Choosing moments to bound the energy of a C₁₃H₁₃ radical with one hexagon in the Hubbard model

The molecule is C₁₃H₁₃, with the SMILES [CH2]C(=C)C(=C)C(=C)c1ccccc1. Its 13 carbons, numbered in that order, have one π orbital each, and the 13 bonds are 1–2–3, 4–5, 6–7, 8–9–10–11–12–13, 2–4, 4–6, 6–8 and 8–13. The Hamiltonian is H = −t Σ hᵢⱼ + U Σ nᵢ↑nᵢ↓, where hᵢⱼ = Σσ (c†ᵢσ cⱼσ + h.c.) hops along a bond. Here t = 1 and U = 8, so energies are in units of t.

E₀ is the lowest energy of this finite lattice model with 13 π electrons. Which of 11 families of constraints raise a lower bound on it most?

Bounds are rounded outwards (lower ones down, upper ones up), and in the table of candidates, shares between 1.5% and 2% are rounded down. Unless stated otherwise, gaps and percentages come from the printed numbers.

The Hückel levels are ±2.288, ±1.932, ±1.414, ±1, ±0.874, ±0.518 and 0, so 13 free electrons leave an open shell, with one in the orbital at 0, at a total of −16.05. With the interaction, the best determinant found gives E₀ ≤ −3.1847, and a matrix-product state of bond dimension 200 gives E₀ ≤ −4.2067. Their difference, 1.0220, serves as the correlation energy.

A ground state chosen with total Sᶻ = ½ makes the matrix ⟨A†B⟩ positive semidefinite for A, B in any list of operators, and has ⟨A†(Σnᵢ − 13)⟩ = ⟨A†(Sᶻ − ½)⟩ = 0, so the least ⟨H⟩ under these conditions is a lower bound. The first list has 1, cᵢσ, nᵢ, nᵢ↑nᵢ↓, cᵢ↑cᵢ↓, the spins Sᵢ and their adjoints. Averaging over particle–hole conjugation and the four permutations of the atoms that preserve H leaves 409 unknown moments, and the bound is −16.0520, which up to rounding is no better than dropping the interaction. No state has the optimal moments found. They make atom 2 empty, single and double with probabilities p₀ = 0.000, p₁ = 1.000 and p₂ = 0.000, for which Cauchy–Schwarz limits √(⟨h₁₂⟩² + ⟨h₂₃⟩² + ⟨h₂₄⟩²) to √(8p₁)(√p₀ + √p₂) = 0.00, yet they have √(1.319² + 1.319² + 0.709²) = 2.00.

At atom 2 the equations of motion are
  [c₂↑, H] = −c₁↑ − c₃↑ − c₄↑ + 8n₂↓c₂↑,
  [n₂↓c₂↑, H] = 8n₂↓c₂↑ − (n₂↓c₁↑ − S⁻₂c₁↓ + c†₁↓c₂↑c₂↓) − (n₂↓c₃↑ − S⁻₂c₃↓ + c†₃↓c₂↑c₂↓) − (n₂↓c₄↑ − S⁻₂c₄↓ + c†₄↓c₂↑c₂↓).
They suggest some of these 11 candidates, each taken together with adjoints, spin-rotated images and i ↔ j:
- Hubbard operators: nᵢ↓cᵢ↑ on the 13 atoms
- bond hops: c†ᵢσ cⱼσ′ on the 13 bonds
- spin-dressed electrons: Sᶻᵢcⱼ↑ + S⁻ᵢcⱼ↓ on the 13 bonds
- charge-dressed electrons: nᵢcⱼ↑ on the 13 bonds
- pair-dressed holes: c†ⱼ↓cᵢ↑cᵢ↓ on the 13 bonds
- electron triples: cᵢ↑cᵢ↓cⱼ↑ on the 13 bonds
- spin twists: Sᵢ×Sⱼ on the 13 bonds
- distant charge dressings: nᵢcₖ↑ on the 17 pairs i, k two bonds apart
- distant pair dressings: c†ₖ↓cᵢ↑cᵢ↓ on the 17 pairs i, k two bonds apart
- two-site density matrices: ρ ⪰ 0 on the 13 bonds
- three-site density matrices: ρ ⪰ 0 on the 17 connected triples

Each round tries every candidate left. The table gives the share of the remaining gap that it closes, and the best is kept. A row ends when its family is kept, and too large means over 3500 moments. We stop after six rounds. Figures for sets whose bounds aren't printed use unrounded values.

candidate | round 1 | round 2 | round 3 | round 4 | round 5 | round 6
Hubbard operators | 90%
bond hops | 87% | 4% | 16% | 1% | 1% | too large
spin-dressed electrons | 0% | 56%
charge-dressed electrons | 81% | 18% | 3% | 11% | 15%
pair-dressed holes | 63% | 4% | 1% | 16%
electron triples | 0% | 0% | 0% | 1% | 1% | 0.1%
spin twists | 0% | 0% | 39% | 1.8% | 6% | 11%
distant charge dressings | 3% | 1% | 1% | 2% | too large | too large
distant pair dressings | 3% | 1% | 1% | 3% | too large | too large
two-site density matrices | 53% | 0.3% | 1% | 0% | 0% | 0%
three-site density matrices | 88% | 24% | 48%

round | added | moments | largest block | seconds for the kept set | E₀ ≥ | gap/correlation energy
1 | Hubbard operators | 553 | 20 | 0.2 | −5.4178 | 119%
2 | spin-dressed electrons | 1050 | 38 | 1.0 | −4.7409 | 52%
3 | three-site density matrices | 1915 | 38 | 9.6 | −4.4845 | 27%
4 | pair-dressed holes | 2494 | 56 | 11 | −4.4413 | 23%
5 | charge-dressed electrons | 3309 | 74 | 24 | −4.4060 | 20%
6 | spin twists | 3425 | 74 | 26 | −4.3834 | 17%

The spin-dressed electrons work together with the Hubbard operators: they raise the bound by under 0.001 in round 1, but by 0.6769 in round 2. Once the Hubbard operators are in, the gain from three-site density matrices falls from 10.380 to 0.296. Leaving one family out of the final set multiplies its gap by 3.0 (Hubbard operators), 2.4 (spin-dressed electrons), 1.37 (three-site density matrices), 1.34 (pair-dressed holes), 1.25 (charge-dressed electrons) and 1.13 (spin twists).

Here are some uncertified moments of the optima found, beside the symmetry-averaged trial state's. Spin correlations are left out where the energy needn't fix them yet.

moment | round 1 | round 2 | round 6 | trial state
⟨n₁↑n₁↓⟩ | 0.020 | 0.020 | 0.020 | 0.020
⟨n₂↑n₂↓⟩ | 0.058 | 0.051 | 0.050 | 0.048
⟨n₄↑n₄↓⟩ | 0.056 | 0.051 | 0.050 | 0.047
⟨n₅↑n₅↓⟩ | 0.020 | 0.023 | 0.024 | 0.025
⟨n₆↑n₆↓⟩ | 0.055 | 0.052 | 0.051 | 0.047
⟨h₁₂⟩ | 0.736 | 0.659 | 0.645 | 0.645
⟨h₂₄⟩ | 0.673 | 0.555 | 0.465 | 0.410
⟨h₄₅⟩ | 0.741 | 0.754 | 0.772 | 0.797
⟨h₄₆⟩ | 0.679 | 0.567 | 0.506 | 0.424
⟨h₆₇⟩ | 0.743 | 0.747 | 0.759 | 0.797
⟨S₁·S₂⟩ | – | −0.448 | −0.422 | −0.427
⟨S₂·S₄⟩ | – | −0.335 | −0.205 | −0.172
⟨S₄·S₅⟩ | – | −0.548 | −0.552 | −0.584
⟨S₄·S₆⟩ | – | −0.349 | −0.232 | −0.185

The mean occupations per one-electron orbital, each rounded on its own, are:

level | round 1 | round 2 | round 6 | trial state
−2.288 | 1.754 | 1.663 | 1.627 | 1.601
−1.932 | 1.688 | 1.614 | 1.586 | 1.564
−1.414 | 1.565 | 1.520 | 1.498 | 1.473
−1.000 | 1.444 | 1.434 | 1.429 | 1.390
−0.874 | 1.384 | 1.393 | 1.388 | 1.372
−0.518 | 1.227 | 1.267 | 1.280 | 1.296
0.000 | 1.000 | 1.000 | 1.000 | 1.000
0.518 | 0.773 | 0.733 | 0.720 | 0.704
0.874 | 0.616 | 0.608 | 0.612 | 0.628
1.000 | 0.556 | 0.566 | 0.571 | 0.610
1.414 | 0.435 | 0.479 | 0.502 | 0.527
1.932 | 0.312 | 0.386 | 0.414 | 0.436
2.288 | 0.245 | 0.337 | 0.373 | 0.399

With the multipliers checked in interval arithmetic, the families kept give −4.3834 ≤ E₀ ≤ −4.2067. For other values of U, here is the bracket with the first list and Hubbard operators, and the share of it that one more family closes.

U | 1 | 2 | 4 | 16
E₀ ≤ | −13.179 | −10.803 | −7.413 | −2.186
E₀ ≥ | −13.338 | −11.290 | −8.458 | −3.031
bond hops | 0.1% | 2% | 4% | 3%
spin-dressed electrons | 64% | 62% | 57% | 59%
charge-dressed electrons | 34% | 25% | 20% | 16%
pair-dressed holes | 18% | 11% | 7% | 3%
electron triples | 0% | 0% | 0% | 0%
spin twists | 0% | 0% | 0% | 0%
distant charge dressings | 17% | 10% | 4% | 0.1%
distant pair dressings | 14% | 6% | 2% | 0.1%
two-site density matrices | 4% | 0.3% | 0.1% | 1%
three-site density matrices | 24% | 20% | 18% | 33%